Beyond T2 with three-electron density matrices: H₂NB with B–N at 2 Å, (6e, 6o)

The model geometry is planar C2v, with these bond lengths in Å: B–N 1.38; each N–H 1.02. Angle: H1–N–H2 115°. From there B–N is set to 2 Å, the pieces moving rigidly. H is the Coulomb Hamiltonian of 6 electrons in the 6 natural orbitals of a ¹A₁ CASSCF/cc-pVDZ solution, with 4 inner orbitals (3 a₁, 1 b₂) kept full. This finite model is defined by its integrals in double precision, and its lower bounds say nothing about the continuum.

Orbitals (C2v labels; main atomic weights):
1 (a₁): σ(B–N); N 2p 48%, B 2s 25%
2 (b₁): π(B–N); N 2p 84%, B 2p 14%
3 (a₁): on B; B 2s 69%, B 2p 20%
4 (b₂): B 2p
5 (b₁): π*(B–N); B 2p 72%, N 2p 16%, non-valence 12%
6 (a₁): σ*(B–N); B 2p 62%, N 2p 20%

The determinant Φ with occupations |222000⟩ lies at −80.1257 hartree. E is H's lowest singlet eigenvalue, in millihartree (mEh) from there, and −E will be called the correlation energy. How much of the gap that the two-electron conditions leave do the four three-electron conditions close, and which of them matter?

Energy bounds are rounded outwards (lower ones down, upper ones up). The gaps and percentages that follow come from the printed numbers.

⟨H⟩ is linear in the one- and two-electron density matrices (the moments), so its minimum under conditions that every state obeys is a lower bound, here certified in interval arithmetic. The minimizing moments are called the optimum. With annihilators a, occupations n = a†a and their total N, ⟨B†B⟩ ≥ 0 for any linear combination B of monomials aa (D), a†a† (Q) or a†a (G). For aaa (T1) or a†aa (T2), the three-electron terms cancel in ⟨B†B + BB†⟩ ≥ 0. The moments are spin-invariant, and obey the sum rules ⟨X(N − 6)⟩ = ⟨XS_z⟩ = 0 for X = 1 or a†a.

Full CI (56 ¹A₁ functions) gives a state Ψ with the leading weights |222000⟩ 0.903, |220200⟩ 0.035, |112011⟩ 0.015, |202020⟩ 0.015, |022002⟩ 0.0081, |211011⟩ 0.0068. Ψ proves E ≤ −90.7402 and is numerically exact, so a lower bound's gap to that is its own slack. With two-electron moments alone:
conditions | E ≥ | gap | gap over −E | seconds
DQG | −98.95 | 8.2098 | 9.0% | 0.06
DQG+T1 | −94.23 | 3.4898 | 3.8% | 0.1
DQG+T1+T2 | −91.332 | 0.5918 | 0.65% | 0.3

T1 and T2 each ask only that a sum of two squares be positive. With three-electron moments as further unknowns, each square can be held positive alone: ⟨B†B⟩ ≥ 0 for B of type aaa (D3) and a†a†a† (Q3), which add up to T1, and a†aa (E3) and a†a†a (F3), which add up to T2. The sum rules, now also with X = a†a†aa, tie the 20 electron triples to the 15 pairs. The unknowns grow from 135 to 895, and the new conditions are matrices of these sizes, by spatial symmetry.
operators | a₁ | a₂ | b₁ | b₂
D3, Q3, spin 1/2 | 23 | 12 | 22 | 13
D3, Q3, spin 3/2 | 4 | 6 | 6 | 4
E3, F3, spin 1/2 | 72 | 36 | 68 | 40
E3, F3, spin 3/2 | 27 | 18 | 28 | 17

Each line below adds some of them to DQG+T1+T2. An eigenvalue is the least value of a condition's mean square over B with coefficients of norm 1, and the last column has those below −10⁻⁵ of the conditions left out, at the optimum found. That optimum is uncertified. Its three-electron moments do not enter ⟨H⟩ and need not be unique, so one violated inequality can sometimes be mended at no cost, even where the whole condition cannot.
added | E ≥ | gap over −E | share of the DQG+T1+T2 gap closed | seconds | eigenvalues
D3 and Q3 | −91.332 | 0.65% | 0% | 1.1 | E3 −0.0053, F3 −0.0057
E3 | −90.8508 | 0.12% | 81% | 1.4 | D3 −0.00003, Q3 −0.00083, F3 −0.0012
F3 | −90.7932 | 0.058% | 91% | 1.5 | D3 −0.00080, Q3 −0.00003, E3 −0.0014
E3 and F3 | −90.7448 | 0.0051% | 99.2% | 1.7 | –
all four | −90.7439 | 0.0041% | 99.4% | 1.9 | –

With D3 and Q3, the optimum violates F3, for example on orbitals 1 [σ(B–N)], 3 [on B], 5 [π*(B–N)] and 6 [σ*(B–N)]. Take B₁ = a†₁↑a†₆↑a₁↓, B₂ = a†₅↑a†₆↑a₅↓ and B₃ = a†₁↑a†₃↑a₆↓.
rounded mean of | Ψ | optimum
B₁†B₁ = (1−n₁↑)n₁↓(1−n₆↑) = n₁↓ − n₁↑n₁↓ − n₁↓n₆↑ + n₁↑n₁↓n₆↑ | 0.0031 | 0.0032
B₂†B₂ = (1−n₅↑)n₅↓(1−n₆↑) | 0.0036 | 0.0030
B₃†B₃ = (1−n₁↑)(1−n₃↑)n₆↓ | 0.0006 | 0.0008
B₁†B₂ = (1−n₆↑)a†₁↓a†₅↑a₅↓a₁↑ | 0.0012 | 0.0012
B₁†B₃ = (1−n₁↑)a†₁↓a†₃↑a₆↓a₆↑ | −0.0011 | −0.0013
B₂†B₃ = a†₅↓a₆↑a₅↑a†₁↑a†₃↑a₆↓ = a†₁↑a†₃↑a†₅↓a₆↓a₆↑a₅↑ | 0.0000 | 0.0013
For B = B₁ − B₂ + 2B₃, the last column gives ⟨B†B⟩ = 0.0032 + 0.0030 + 4×0.0008 − 2×0.0012 − 4×0.0013 − 4×0.0013 = −0.0034, against 0.0023 in Ψ. T2 lets this pass, because the optimum's ⟨BB†⟩ is about 3.5, which makes up for it. Imposing this 3×3 block alone gains next to nothing.

With E3, the optimum violates F3, for example on orbitals 1 [σ(B–N)], 2 [π(B–N)], 3 [on B], 5 [π*(B–N)] and 6 [σ*(B–N)]. Take B₁ = a†₃↑a†₆↑a₁↓, B₂ = a†₁↑a†₆↑a₃↓, B₃ = a†₂↑a†₅↑a₃↓ and B₄ = a†₁↑a†₃↑a₃↓.
rounded mean of | Ψ | optimum
B₁†B₁ = n₁↓(1−n₃↑)(1−n₆↑) = n₁↓ − n₁↓n₃↑ − n₁↓n₆↑ + n₁↓n₃↑n₆↑ | 0.037498 | 0.037637
B₂†B₂ = (1−n₁↑)n₃↓(1−n₆↑) | 0.001231 | 0.001161
B₃†B₃ = (1−n₂↑)n₃↓(1−n₅↑) | 0.001034 | 0.001033
B₄†B₄ = (1−n₁↑)(1−n₃↑)n₃↓ | 0.000071 | 0.000067
B₁†B₂ = −(1−n₆↑)a†₁↑a†₁↓a₃↓a₃↑ | −0.003457 | −0.003413
B₁†B₃ = a†₁↓a₆↑a₃↑a†₂↑a†₅↑a₃↓ = −a†₁↓a†₂↑a†₅↑a₆↑a₃↓a₃↑ | 0.001087 | 0.001099
B₁†B₄ = −(1−n₃↑)a†₁↑a†₁↓a₆↑a₃↓ | 0.001048 | 0.001111
B₂†B₃ = n₃↓a†₂↑a†₅↑a₆↑a₁↑ | −0.000999 | −0.001026
B₂†B₄ = −(1−n₁↑)n₃↓a†₃↑a₆↑ | −0.000066 | −0.000051
B₃†B₄ = n₃↓a†₁↑a†₃↑a₅↑a₂↑ | 0.000021 | 0.000050
For B = B₁ + 9B₂ + 8B₃ − 8B₄, the last column gives ⟨B†B⟩ = 0.037637 + 81×0.001161 + 64×0.001033 + 64×0.000067 − 18×0.003413 + 16×0.001099 − 16×0.001111 − 144×0.001026 + 144×0.000051 − 128×0.000050 = −0.006348, against 0.009287 in Ψ. T2 lets this pass, because the optimum's ⟨BB†⟩ is about 0.49, which makes up for it. Imposing this 4×4 block alone gives E ≥ −90.8503, closing 0.5% of the gap of that rung.

With F3, the optimum violates E3, for example on orbitals 1 [σ(B–N)], 3 [on B], 4 [B 2p] and 6 [σ*(B–N)]. Take B₁ = a†₆↓a₄↑a₁↑, B₂ = a†₄↓a₆↑a₃↑, B₃ = a†₆↓a₄↑a₃↑ and B₄ = a†₃↓a₆↑a₄↑.
rounded mean of | Ψ | optimum
B₁†B₁ = n₁↑n₄↑(1−n₆↓) = n₁↑n₄↑ − n₁↑n₄↑n₆↓ | 0.03785 | 0.03812
B₂†B₂ = n₃↑(1−n₄↓)n₆↑ | 0.01824 | 0.01832
B₃†B₃ = n₃↑n₄↑(1−n₆↓) | 0.00241 | 0.00240
B₄†B₄ = (1−n₃↓)n₄↑n₆↑ | 0.00093 | 0.00087
B₁†B₂ = a†₁↑a†₄↑a₆↓a†₄↓a₆↑a₃↑ = −a†₁↑a†₄↑a†₄↓a₆↓a₆↑a₃↑ | −0.00273 | −0.00274
B₁†B₃ = n₄↑(1−n₆↓)a†₁↑a₃↑ | −0.00946 | −0.00947
B₁†B₄ = n₄↑a†₁↑a†₃↓a₆↓a₆↑ | 0.00102 | 0.00095
B₂†B₃ = −n₃↑a†₆↑a†₆↓a₄↓a₄↑ | 0.00041 | 0.00036
B₂†B₄ = −n₆↑a†₃↑a†₃↓a₄↓a₄↑ | 0.00389 | 0.00370
B₃†B₄ = n₄↑a†₃↑a†₃↓a₆↓a₆↑ | −0.00030 | −0.00044
For B = B₁ − B₂ + 5B₃ + 5B₄, the last column gives ⟨B†B⟩ = 0.03812 + 0.01832 + 25×0.00240 + 25×0.00087 + 2×0.00274 − 10×0.00947 + 10×0.00095 − 10×0.00036 − 10×0.00370 − 50×0.00044 = −0.00413, against 0.00265 in Ψ. T2 lets this pass, because the optimum's ⟨BB†⟩ is about 19, which makes up for it. Imposing this 4×4 block alone gives E ≥ −90.7924, closing 1.5% of the gap of that rung.

The optima can be compared with Ψ. In this selection, n with no arrow counts both spins, and S is an orbital's spin.
rounded mean of | Ψ | all four | DQG+T1+T2 | DQG
n₁ | 1.956 | 1.956 | 1.955 | 1.948
n₂ | 1.942 | 1.942 | 1.941 | 1.928
n₃ | 1.901 | 1.901 | 1.900 | 1.880
n₄ | 0.083 | 0.083 | 0.084 | 0.109
n₅ | 0.063 | 0.063 | 0.064 | 0.074
n₆ | 0.054 | 0.054 | 0.056 | 0.061
a†₄↑a†₄↓a₃↓a₃↑ | −0.186 | −0.186 | −0.187 | −0.206
a†₅↑a†₅↓a₂↓a₂↑ | −0.122 | −0.122 | −0.123 | −0.130
a†₆↑a†₆↓a₁↓a₁↑ | −0.092 | −0.092 | −0.093 | −0.108
S₂·S₅ | −0.015 | −0.015 | −0.015 | −0.012
S₁·S₆ | −0.010 | −0.010 | −0.010 | −0.008

So −90.7439 ≤ E ≤ −90.7402. The three-electron conditions divide the gap by about 0.5918/0.0037 = 160, for 6.3 times the run time.